Rabi model with a Stark term: fourth level of a sector

A doublet (σz = ±1, σ₊ = σ₋† = |↑⟩⟨↓|) couples to an untruncated oscillator a. In units of a's quantum,
H = a†a + 0.1σz + 0.5σz a†a + 1.5(a + a†)(σ₊ + σ₋).
Enclose the fourth-lowest eigenvalue E among the states that H connects to |0,↓⟩ (no quanta).

Bounds are rounded outwards (lower ones down, upper ones up). Gaps come from the printed numbers.

aσ₊ annihilates |0,↓⟩, and a†σ₊ and a†σ₋ alternately generate |0,↓⟩, |1,↑⟩, |2,↓⟩, |3,↑⟩, |4,↓⟩, …. In this chain d(n) = ⟨n|H|n⟩ and β(n) = ⟨n−1|H|n⟩², counting sites from 0.
|2j,↓⟩: d(2j) = 2j − 0.1 − 0.5(2j) = j − 0.1, β(2j) = 2.25(2j).
|2j+1,↑⟩: d(2j+1) = (2j+1) + 0.1 + 0.5(2j+1) = 3j + 1.6, β(2j+1) = 2.25(2j+1).
Thus d = −0.1, 1.6, 0.9, 4.6, 1.9, 7.6, 2.9, 10.6, … and β = 0, 2.25, 4.5, 6.75, 9, 11.25, 13.5, 15.75, ….

For any weight q > 0, a link can lower the energy by at most qψ(n)² + (β/q)ψ(n−1)², by a completed square. So H ≥ diag R, with R(n) = d(n) − q(n) − β(n+1)/q(n+1) and q(0) = 0. For the tail, q(2j) = 0.3(2j) and q(2j+1) = 0.9(2j+1) give
R(2j) = j − 0.1 − 0.3(2j) − 2.5 = 0.4j − 2.6,
R(2j+1) = 3j + 1.6 − 0.9(2j+1) − 7.5 = 1.2j − 6.8.
Beyond site 19, R(n) ≥ R(20) = 1.4 ≥ x = −0.069, so there the pivots of H − x, eliminated inwards by p(n) = d(n) − x − β(n+1)/p(n+1), are at least q(n). From q(20) = 6, rounding down:
p(19): 28.669 − 45/6 → 21.169
p(18): 8.969 − 42.75/21.169 → 6.949
p(17): 25.669 − 40.5/6.949 → 19.84
p(16): 7.969 − 38.25/19.84 → 6.041
p(15): 22.669 − 36/6.041 → 16.709
p(14): 6.969 − 33.75/16.709 → 4.949
p(13): 19.669 − 31.5/4.949 → 13.304
p(12): 5.969 − 29.25/13.304 → 3.77
p(11): 16.669 − 27/3.77 → 9.507
p(10): 4.969 − 24.75/9.507 → 2.365
p(9): 13.669 − 22.5/2.365 → 4.155
p(8): 3.969 − 20.25/4.155 → −0.905
p(7): 10.669 + 18/0.905 → 30.558
p(6): 2.969 − 15.75/30.558 → 2.453
p(5): 7.669 − 13.5/2.453 → 2.165
p(4): 1.969 − 11.25/2.165 → −3.228
p(3): 4.669 + 9/3.228 → 7.457
p(2): 0.969 − 6.75/7.457 → 0.063
p(1): 1.669 − 4.5/0.063 → −69.76
p(0): −0.031 + 2.25/69.76 → 0.001
With three negative pivots, Sylvester's law of inertia allows at most three levels below x, so E ≥ −0.069.

Cutting the chain after site 19 can only raise each level (Ritz). At x = −0.067, rounding up:
p(19): 28.667 → 28.667
p(18): 8.967 − 42.75/28.667 → 7.476
p(17): 25.667 − 40.5/7.476 → 20.25
p(16): 7.967 − 38.25/20.25 → 6.079
p(15): 22.667 − 36/6.079 → 16.745
p(14): 6.967 − 33.75/16.745 → 4.952
p(13): 19.667 − 31.5/4.952 → 13.306
p(12): 5.967 − 29.25/13.306 → 3.769
p(11): 16.667 − 27/3.769 → 9.504
p(10): 4.967 − 24.75/9.504 → 2.363
p(9): 13.667 − 22.5/2.363 → 4.146
p(8): 3.967 − 20.25/4.146 → −0.917
p(7): 10.667 + 18/0.917 → 30.297
p(6): 2.967 − 15.75/30.297 → 2.448
p(5): 7.667 − 13.5/2.448 → 2.153
p(4): 1.967 − 11.25/2.153 → −3.258
p(3): 4.667 + 9/3.258 → 7.43
p(2): 0.967 − 6.75/7.43 → 0.059
p(1): 1.667 − 4.5/0.059 → −74.604
p(0): −0.033 + 2.25/74.604 → −0.002
Four are negative, so E < −0.067.

Likewise, with more digits and enough sites to converge, for levels 1 to 5:
level | uncoupled | lower | upper
1 | −0.1 | −2.4511 | −2.4510
2 | 0.9 | −1.6067 | −1.6066
3 | 1.6 | −0.7835 | −0.7834
4 | 1.9 | −0.0683 | −0.0682
5 | 2.9 | 0.6100 | 0.6101
Levels 4 and 5 stay at least 0.678 apart.

Levels 3 to 5 have the mean spacing D ≈ 0.697. Each row is a separate certificate, whose pivots keep more digits than the worked ones.
last site kept | lower (pivots) | upper (chain cut there) | gap/D | time
3 | −4.4 (tail) | 6.2 | 15 | 2 ms
6 | −3.20 (tail) | 1.74 | 7.1 | 3 ms
10 | −0.80 (tail) | 0.21 | 1.4 | 4 ms
14 | −0.079 | −0.048 | 0.044 | 3 ms
19 | −0.068245 | −0.068165 | 1.1e-4 | 4 ms
24 | −0.068217022 | −0.068216997 | 3.6e-8 | 5 ms
(tail): set by the least R further out.

The uncertified eigenvector's largest weights are 30% on |0,↓⟩, 16% on |2,↓⟩ and 15% on |10,↓⟩, with ⟨a†a⟩ ≈ 5.22 and ⟨σz⟩ ≈ −0.688.